Ising network of five spins with a uniform cavity mode

With Pauli matrices X, Y, Z, and no cut-off on the quanta, whose energy is the unit,
H = h + a†a + gV(a + a†), g = 0.5,
h = 0.25(X₁ + X₂ + X₃ + X₄ + X₅) + Z₁Z₂ + Z₁Z₄ + Z₂Z₃ + Z₂Z₄ + Z₂Z₅ + Z₃Z₄ + Z₄Z₅,
V = X₁ + X₂ + X₃ + X₄ + X₅.
Enclose the lowest energy E.

Bounds are rounded outwards (lower ones down, upper ones up). Gaps come from the printed numbers.

h has the lowest level −5.079. With |A|² = A†A, dropping |a + gV|² leaves h − 0.25V² ≥ −8.413, where
V² = 5 + 2(X₁X₂ + X₁X₃ + X₁X₄ + X₁X₅ + X₂X₃ + X₂X₄ + X₂X₅ + X₃X₄ + X₃X₅ + X₄X₅).
The bound ignores the commutators
C = [h, V] = 2i(Y₁Z₂ + Z₁Y₂ + Y₁Z₄ + Z₁Y₄ + Y₂Z₃ + Z₂Y₃ + Y₂Z₄ + Z₂Y₄ + Y₂Z₅ + Z₂Y₅ + Y₃Z₄ + Z₃Y₄ + Y₄Z₅ + Z₄Y₅),
D = [V, C] = 8(Y₁Y₂ − Z₁Z₂ + Y₁Y₄ − Z₁Z₄ + Y₂Y₃ − Z₂Z₃ + Y₂Y₄ − Z₂Z₄ + Y₂Y₅ − Z₂Z₅ + Y₃Y₄ − Z₃Z₄ + Y₄Y₅ − Z₄Z₅),
C†C = 56 + 8(X₁X₂ + Y₁Y₂ + Z₁Z₂ + X₁X₄ + Y₁Y₄ + Z₁Z₄ + X₂X₃ + Y₂Y₃ + Z₂Z₃ + X₂X₄ + X₂X₅ + Y₂Y₅ + Z₂Z₅ + X₃X₄ + Y₃Y₄ + Z₃Z₄ + X₄X₅ + Y₄Y₅ + Z₄Z₅) + 16(Y₁Y₃ + Z₁Z₃ + Y₁Y₅ + Z₁Z₅ + Y₃Y₅ + Z₃Z₅) + 24(Y₂Y₄ + Z₂Z₄) + 8(Y₁Y₂Z₃Z₄ + Y₁Z₂Z₃Y₄ + Z₁Y₂Y₃Z₄ + Z₁Z₂Y₃Y₄ + Y₁Y₂Z₄Z₅ + Y₁Z₂Y₄Z₅ + Z₁Y₂Z₄Y₅ + Z₁Z₂Y₄Y₅ + Y₂Y₃Z₄Z₅ + Y₂Z₃Z₄Y₅ + Z₂Y₃Y₄Z₅ + Z₂Z₃Y₄Y₅) + 16(Y₁Z₂Y₃Z₄ + Z₁Y₂Z₃Y₄ + Y₁Z₂Z₄Y₅ + Z₁Y₂Y₄Z₅ + Y₂Z₃Y₄Z₅ + Z₂Y₃Z₄Y₅).

Eigenstates have ⟨[H, Va]⟩ = ⟨(C − V)a − gV²⟩ = 0. Adding cg times this and its adjoint turns the square into |a + g(1 − c)V − gcC|², and leaves h − g²[(1 + c²)V² − c(1 − c)D + c²C†C]. Its lowest level, a lower bound on E for any c, is at least −8.286 at c = 0.02, −8.238 at 0.03, −8.171 at 0.05, −8.194 at 0.1 and −8.513 at 0.15 (near the best of eleven values tried, 20 ms in all). For c = 0.05 the operator is
h − 0.250625V² + 0.011875D − 0.000625C†C = −1.288125 + 0.25(X₁ + X₂ + X₃ + X₄ + X₅) − 0.50625(X₁X₂ + X₁X₄ + X₂X₃ + X₂X₄ + X₂X₅ + X₃X₄ + X₄X₅) + 0.09(Y₁Y₂ + Y₁Y₄ + Y₂Y₃ + Y₂Y₅ + Y₃Y₄ + Y₄Y₅) + 0.9(Z₁Z₂ + Z₁Z₄ + Z₂Z₃ + Z₂Z₅ + Z₃Z₄ + Z₄Z₅) − 0.50125(X₁X₃ + X₁X₅ + X₃X₅) − 0.01(Y₁Y₃ + Z₁Z₃ + Y₁Y₅ + Z₁Z₅ + Y₃Y₅ + Z₃Z₅) + 0.08Y₂Y₄ + 0.89Z₂Z₄ − 0.005(Y₁Y₂Z₃Z₄ + Y₁Z₂Z₃Y₄ + Z₁Y₂Y₃Z₄ + Z₁Z₂Y₃Y₄ + Y₁Y₂Z₄Z₅ + Y₁Z₂Y₄Z₅ + Z₁Y₂Z₄Y₅ + Z₁Z₂Y₄Y₅ + Y₂Y₃Z₄Z₅ + Y₂Z₃Z₄Y₅ + Z₂Y₃Y₄Z₅ + Z₂Z₃Y₄Y₅) − 0.01(Y₁Z₂Y₃Z₄ + Z₁Y₂Z₃Y₄ + Y₁Z₂Z₄Y₅ + Z₁Y₂Y₄Z₅ + Y₂Z₃Y₄Z₅ + Z₂Y₃Z₄Y₅).

The adiabatic bound works with the coordinate q = (a + a†)/2 instead. The zero-point energy of an oscillator of frequency κ gives a†a ≥ (1 − κ²)q² − (1 − κ)/2, and what is left can be minimized at each q. The lowest level of h + qV is concave in q, so it lies above its chords, and its slope is at most 5 in size. At q = −3.2, −2.8, …, 3.2 it is at least −15.259, −13.331, −11.43, −9.578, −7.83, −6.342, −5.401, −5.029, −5.079, −5.576, −6.674, −8.252, −10.035, −11.902, −13.811, −15.744, −17.691. With κ = 0.05 the worst piece is −2.213 − 4.8325q + 0.9975q² − 0.475, at q ≈ 2.422, so E ≥ −8.541. A finer and wider grid gives −8.540 at κ = 0.05, and a coherent state at q = 2.4 gives E ≤ −8.050.

Ritz gives −5.490 with 1 quantum, −5.962 with 2, −6.893 with 4, −7.814 with 8 and −8.06847 with 16. From below, E ≥ x if every 32×32 pivot Fₙ = h + n − x − (n + 1)g²VFₙ₊₁⁻¹V is positive, where a completed square shows Fₙ ≥ n/2 for large n. With that and Ritz at 41 quanta, E is in [−8.0694360, −8.0694359] (0.1 s). Relative to the shift from h's level (≈ 2.99) the gaps are 11% (square), 3.4% (commutator) and 16% (adiabatic).

uncertified means | h | V² | D | C†C
lowest level at c = 0 | −3.06 | 21.40 | 29.36 | 90.25
at c = 0.05 | −2.71 | 22.67 | 23.57 | 98.01
Ritz state, with ⟨a†a⟩ ≈ 5.7 | −2.32 | 23.71 | 18.13 | 110.54

As g varies, with the lower bounds on the left:
g | square | commutator (c) | adiabatic (κ) | E | coherent state
0.125 | −5.169 | −5.118 (0.15) | −5.185 (0.88) | [−5.103, −5.102] | −5.085
0.25 | −5.498 | −5.275 (0.15) | −5.372 (0.6) | [−5.202, −5.201] | −5.117
0.375 | −6.375 | −5.992 (0.15) | −6.168 (0.1) | [−5.795, −5.794] | −5.691
0.5 | −8.413 | −8.171 (0.05) | −8.540 (0.05) | [−8.070, −8.069] | −8.050
0.75 | −15.745 | −15.615 (0.03) | −16.085 (0) | [−15.589, −15.588] | −15.583
1 | −26.509 | −26.426 (0.02) | −26.912 (0) | [−26.413, −26.412] | −26.411